Sturmian bounds for H₇⁶⁺ as a piece of the square lattice

Nuclei 1–7, each of charge 1, are fixed in the xy plane at (0,1), (1,0), (1,1), (2,1), (3,1), (3,2) and (4,1), in units of 1.5. An electron in ℝ³, at distances r₁, …, r₇ from them, has H = −½Δ − 1/r₁ − … − 1/r₇ in atomic units. We enclose its ground energy E.

Bounds are rounded outwards (lower ones down, upper ones up), and the ratios Mv/v up for E's lower bound and down for its upper one. Gaps and percentages of −E come from the printed bounds.

The point group C₂h makes the sites within {1,7}, {2,6} and {3,5} equivalent. The table gives the distances Rᵢⱼ, the potential of the other charges Zⱼ, and ⟨H⟩ (rounded up) in each nucleus's own 1s orbital. Distances, overlaps and matrices are shown rounded, but used unrounded.
site | to 1 | to 2 | to 3 | to 4 | to 5 | to 6 | to 7 | Σ Zⱼ/Rᵢⱼ | 1s energy
1 | 0 | 2.12 | 1.5 | 3 | 4.5 | 4.74 | 6 | 2.07 | −2.46
2 | 2.12 | 0 | 1.5 | 2.12 | 3.35 | 4.24 | 4.74 | 2.35 | −2.72
3 | 1.5 | 1.5 | 0 | 1.5 | 3 | 3.35 | 4.5 | 2.85 | −3.09
4 | 3 | 2.12 | 1.5 | 0 | 1.5 | 2.12 | 3 | 2.94 | −3.22
Site 4 gives E ≤ −3.22, and merging all 7 units of charge gives E ≥ −24.5.

In the inner product of −½Δ + k²/2, k/rᵢ = Σₙ Pᵢₙ/n, where Pᵢₙ projects on the n² Sturmians of shell n about site i (hydrogen orbitals, all with exponent k). So H ≥ −k²/2 exactly when K = Σ ZᵢPᵢₙ/n is at most k (Birman–Schwinger). Past shell N, replacing 1/n by 1/(N+1) raises K and gives a lower bound on E, while replacing it by 0 gives an upper bound. As Σₙ Pᵢₙ = 1, either leaves a finite matrix.

For N = 1, K ≤ 3.5 + ½Σ ZᵢPᵢ₁, and that sum's nonzero eigenvalues are those of Mᵢⱼ = S(Rᵢⱼ)Zⱼ, with the overlap S(R) = (1+kR)e^(−kR). For a positive v, the top one lies between the least and greatest (Mv)ᵢ/vᵢ (Collatz–Wielandt). At k = 4.1, S(1.5) = 0.015, S(2.12) = 0.0016 and the rest are under 0.0005. Here are M, with its columns summed over equivalent sites, and a v:
M | 1,7 | 2,6 | 3,5 | 4 | v | Mv/v
1 | 1.000 | 0.002 | 0.015 | <0.001 | 1 | 1.017
2 | 0.002 | 1.000 | 0.015 | 0.002 | 1 | 1.019
3 | 0.015 | 0.015 | 1.000 | 0.015 | 1 | 1.046
4 | <0.001 | 0.003 | 0.031 | 1 | 1 | 1.034
So K ≤ 3.5 + 1.046/2 ≤ 4.1, and E ≥ −8.405.
For the upper bound, K ≥ Σ ZᵢPᵢ₁. At k = 1.7, S(1.5) = 0.277, S(2.12) = 0.125, S(3) = 0.037, S(3.35) = 0.022, S(4.24) = 0.0061, S(4.5) = 0.0041, S(4.74) = 0.0029 and the rest are under 0.0005. Here are M, with its columns summed over equivalent sites, and a v:
M | 1,7 | 2,6 | 3,5 | 4 | v | Mv/v
1 | 1.000 | 0.128 | 0.281 | 0.037 | 6 | 1.761
2 | 0.128 | 1.006 | 0.300 | 0.125 | 8 | 1.701
3 | 0.281 | 0.300 | 1.037 | 0.277 | 11 | 1.710
4 | 0.074 | 0.250 | 0.554 | 1 | 12 | 1.712
So K reaches 1.701 ≥ 1.7, and E ≤ −1.445.

More shells, with k tuned, give these bounds in interval arithmetic. Only functions invariant under C₂h are needed, as the ground state is positive.
N | functions | tail 7/(N+1) | lower | upper | gap/(−E) | time
1 | 4 | 7/2 | −8.08 | −1.45 | 189% | 30 ms
2 | 14 | 7/3 | −4.84 | −2.11 | 78% | 20 ms
3 | 36 | 7/4 | −3.97 | −2.65 | 38% | 20 ms
4 | 70 | 7/5 | −3.69 | −3.02 | 19% | 40 ms
6 | 196 | 1 | −3.55 | −3.39 | 4.6% | 80 ms
8 | 420 | 7/9 | −3.522 | −3.480 | 1.2% | 0.2 s
12 | 1274 | 7/13 | −3.5137 | −3.5041 | 0.27% | 1.8 s
14 | 1960 | 7/15 | −3.5125 | −3.5065 | 0.17% | 4.1 s
From N = 8 to 14 the gap falls like N^−3.5. The upper bound passes site 4's −3.22 by N = 6. An uncertified Ritz calculation in 301 Gaussians gives −3.5103.

A cut only misprices the weight beyond it. Here, uncertified, are the N = 14 trial state's weights ⟨Pᵢₙ⟩ in percent, the Gaussians' ⟨1/rᵢ⟩ = −∂E/∂Zᵢ, and the same derivative of the N = 2 lower bound.
site | n=1 | 2 | 3 | 4 | 5 | 6 | n>6 | ⟨1/rᵢ⟩ | at N=2
1 | 1.4 | 5.6 | 14.3 | 20.2 | 18.4 | 15.1 | 25.0 | 0.378 | 1.00
2 | 5.3 | 14.2 | 24.4 | 23.1 | 15.6 | 9.2 | 8.2 | 0.519 | 1.08
3 | 19.6 | 23.5 | 22.0 | 16.4 | 10.1 | 4.4 | 4.0 | 0.750 | 1.39
4 | 37.5 | 31.7 | 20.7 | 7.2 | 1.9 | 0.1 | 0.9 | 1.02 | 1.40
So ⟨−½Δ⟩ ≈ −3.510 + 2×0.378 + 2×0.519 + 2×0.750 + 1.02 ≈ 0.80. Cutting only some sites from 8 shells to 2 drops the lower bound from −3.522 to −3.972 for {1,7} (13% of −E), −3.801 for {2,6} (8.0%), −3.694 for {3,5} (4.9%) and −3.547 for {4} (0.71%).

Changing the charge of {2,6}, at N = 8:
charge | E
0.25 | [−2.778, −2.747]
0.5 | [−3.020, −2.986]
0.75 | [−3.267, −3.230]
1 | [−3.522, −3.480]
1.25 | [−3.792, −3.739]
1.5 | [−4.091, −4.009]
E is concave in it, with slope −2⟨1/r₂⟩. So the chords from 1 to 0.25 and 1.5 prove 0.46 ≤ ⟨1/r₂⟩ ≤ 0.611.